Ising model on the square lattice of alternating rows, with J₁, J₁′, J₁″, J₂ and J₃″

The infinite square lattice of alternating rows consists of the integer points (x, y), of type A for even y and B for odd y, with metric R² = x² + y². Each site has a spin σ = ±1, and H = Σ J σᵢσⱼ, counting each pair once, with couplings labelled by symmetry class.

class | R² | example | pairs per site
1 | 1 | (0,0) to (0,1), A–B | 1
1′ | 1 | (0,0) to (1,0), A–A | 1/2
1″ | 1 | (0,1) to (1,1), B–B | 1/2
2 | 2 | (0,0) to (1,1), A–B | 2
3″ | 4 | (0,−1) to (0,1), B–B, ends share 1 class-1 neighbour | 1/2

Bound the ground-state energy per site, E₀, for (J₁, J₁′, J₁″, J₂, J₃″) = (20, −16, −17, −9, 6), (4, 1, −1, −1, 1), (−3, −1, 1, −2, 2) and (12, 6, 13, 2, 9).

With spatial averages C = ⟨σᵢσⱼ⟩, the energy per site is E = J₁C₁ + (1/2)J₁′C₁′ + (1/2)J₁″C₁″ + 2J₂C₂ + (1/2)J₃″C₃″. An inequality that holds in every state of a small cluster can be averaged over all the cluster's symmetry images. That makes it a linear constraint on these moments in any configuration, periodic or not. Below, a, b, c, … are the values on a cluster's sites, in order, and brackets give the classes of their pairs. Each step adds a constraint that the last optimum violates, and minimizes E again. The steps were picked from a wider search, with the final certificate known.

For (20, −16, −17, −9, 6), E = 20C₁ − 8C₁′ − (17/2)C₁″ − 18C₂ + 3C₃″. Term by term, E ≥ −115/2 at the moments (C₁, C₁′, C₁″, C₂, C₃″) = (−1, 1, 1, 1, −1).
On the right triangle a (0,0), b (0,1), c (1,1) [ab in class 1; bc in 1″; ac in 2], ⟨(a+b−c)²⟩ = 3 + 2C₁ − 2C₁″ − 2C₂ ≥ 1, as the sum is odd, so L₁ = 1 + C₁ − C₁″ − C₂ ≥ 0. It was −2 at the last optimum; now linear programming gives E ≥ −81/2 at (−1, 1, −1, 1, −1).
On the right triangle a (0,0), b (1,0), c (0,1) [ac in 1; ab in 1′; bc in 2], (a−b+c)² ≥ 1 gives L₂ = 1 + C₁ − C₁′ − C₂ ≥ 0. It was −2; now E ≥ −49/2 at (−1, −1, −1, 1, −1).
On (0,−1), (0,0), (0,1) [ab, bc in 1; ac in 3″], (a+b+c)² ≥ 1 gives L₃ = 1 + 2C₁ + C₃″ ≥ 0. It was −2; now E ≥ −21 at (0, 0, 0, 1, −1).
On (0,−1), (1,0), (0,1) [ab, bc in 2; ac in 3″], (a−b+c)² ≥ 1 gives L₄ = 1 − 2C₂ + C₃″ ≥ 0. It was −2; now E ≥ −39/2 at (0, 1, 1, 0, −1).
The certificate is E + 39/2 = (17/2)L₁ + 8L₂ + (7/4)L₃ + (3/4)L₄ + (1/2)(1 + C₃″), in which no term is negative. From above, a search of periodic cells suggests σ = −1 only where y ≡ 0, 3 mod 4 (4-site cell). Per cell 2 of 4, 0 of 2, 0 of 2, 4 of 8 and 2 of 2 pairs are antiparallel, which matches the optimum, so E₀ = −39/2.
Relative to the ordering energy (a uniformly random configuration’s energy minus this one’s), 39/2, the gap went 195%, 108%, 26%, 7.7%, 0, and dropping one constraint reopens it to 82% (L₁), 77% (L₂), 18% (L₃) or 7.7% (L₄). For general couplings the multipliers are −J₁″/2 on L₁, −J₁′/2 on L₂, (2J₁ + J₁′ + J₁″)/4 on L₃, (J₁′ + J₁″ − 4J₂)/4 on L₄ and (2J₂ + J₃″ − J₁ − J₁′ − J₁″)/2 on (1 + C₃″). Varying J₁′ alone, the proof holds for −19 ≤ J₁′ ≤ −15. Above −15 the structure is beaten by σ = −1 only where x + y ≡ 0 mod 2 (4-site cell), with moments (−1, −1, −1, 1, 1).

For (4, 1, −1, −1, 1), E = 4C₁ + (1/2)C₁′ − (1/2)C₁″ − 2C₂ + (1/2)C₃″. With L₁ to L₄, E ≥ −11/2 at (−1, −1, −1, 1, 1).
The certificate is E + 11/2 = (1/2)L₁ + (1/2)L₃ + (5/2)(1 + C₁) + (1/2)(1 + C₁′) + (3/2)(1 − C₂). Take σ = −1 only where x + y ≡ 0 mod 2 (4-site cell). Per cell 4 of 4, 2 of 2, 2 of 2, 0 of 8 and 0 of 2 pairs are antiparallel, which matches the optimum, so E₀ = −11/2.
Relative to the ordering energy, 11/2, dropping one constraint reopens the gap to 18% (L₁). Dropping just L₃ costs nothing. The simpler choice of σ = −1 on type A and σ = +1 on type B has moments (−1, 1, 1, −1, 1), so the certificate's nonzero terms are 1 + C₁′ = 2 and 1 − C₂ = 2, and it lies (1/2)·2 + (3/2)·2 = 4 above the lower bound.

For (−3, −1, 1, −2, 2), E = −3C₁ − (1/2)C₁′ + (1/2)C₁″ − 4C₂ + C₃″. With L₁ to L₄, E ≥ −7 at (1, 1, −1, 1, 1).
On the sites of L₁, (b+c−a)² ≥ 1 gives L₅ = 1 − C₁ + C₁″ − C₂ ≥ 0. It was −2; now E ≥ −6 at (1, 1, 1, 1, 1).
The certificate is E + 6 = L₄ + (1/2)L₅ + (5/2)(1 − C₁) + (1/2)(1 − C₁′) + (3/2)(1 − C₂). Take σ = +1 everywhere. Per cell 0 of 2, 0 of 1, 0 of 1, 0 of 4 and 0 of 1 pairs are antiparallel, which matches the optimum, so E₀ = −6.
Relative to the ordering energy, 6, the gap went 17%, 0, and dropping one constraint reopens it to 33% (L₄) or 17% (L₅). As C₃″ = 1 + L₄ − 2(1 − C₂), and C₃″ ≤ 1 always, any configuration within ε of E₀ has 1 − (4/3)ε ≤ C₃″ ≤ 1.

For (12, 6, 13, 2, 9), E = 12C₁ + 3C₁′ + (13/2)C₁″ + 4C₂ + (9/2)C₃″. With L₁ to L₅, E ≥ −21 at (−1, −1, −1, −1, 1).
On the sites of L₁, (a+b+c)² ≥ 1 gives L₆ = 1 + C₁ + C₁″ + C₂ ≥ 0. It was −2; now E ≥ −14 at (0, −1, −1, 0, −1).
The certificate is E + 14 = 4L₃ + 4L₆ + 3(1 + C₁′) + (5/2)(1 + C₁″) + (1/2)(1 + C₃″). Take σ = −1 only where 2x + y ≡ 0, 1 mod 4 (4-site cell). Per cell 2 of 4, 2 of 2, 2 of 2, 4 of 8 and 2 of 2 pairs are antiparallel, which matches the optimum, so E₀ = −14.
Relative to the ordering energy, 14, the gap went 50%, 0, and dropping one constraint reopens it to 39% (L₃) or 50% (L₆). For general couplings the multipliers are (J₁ − 2J₂)/2 on L₃, 2J₂ on L₆, J₁′/2 on (1 + C₁′), (J₁″ − 4J₂)/2 on (1 + C₁″) and (2J₂ + J₃″ − J₁)/2 on (1 + C₃″). Varying J₁′ alone, the proof holds for J₁′ ≥ 0.

The searches whose results were kept took 0.5 s.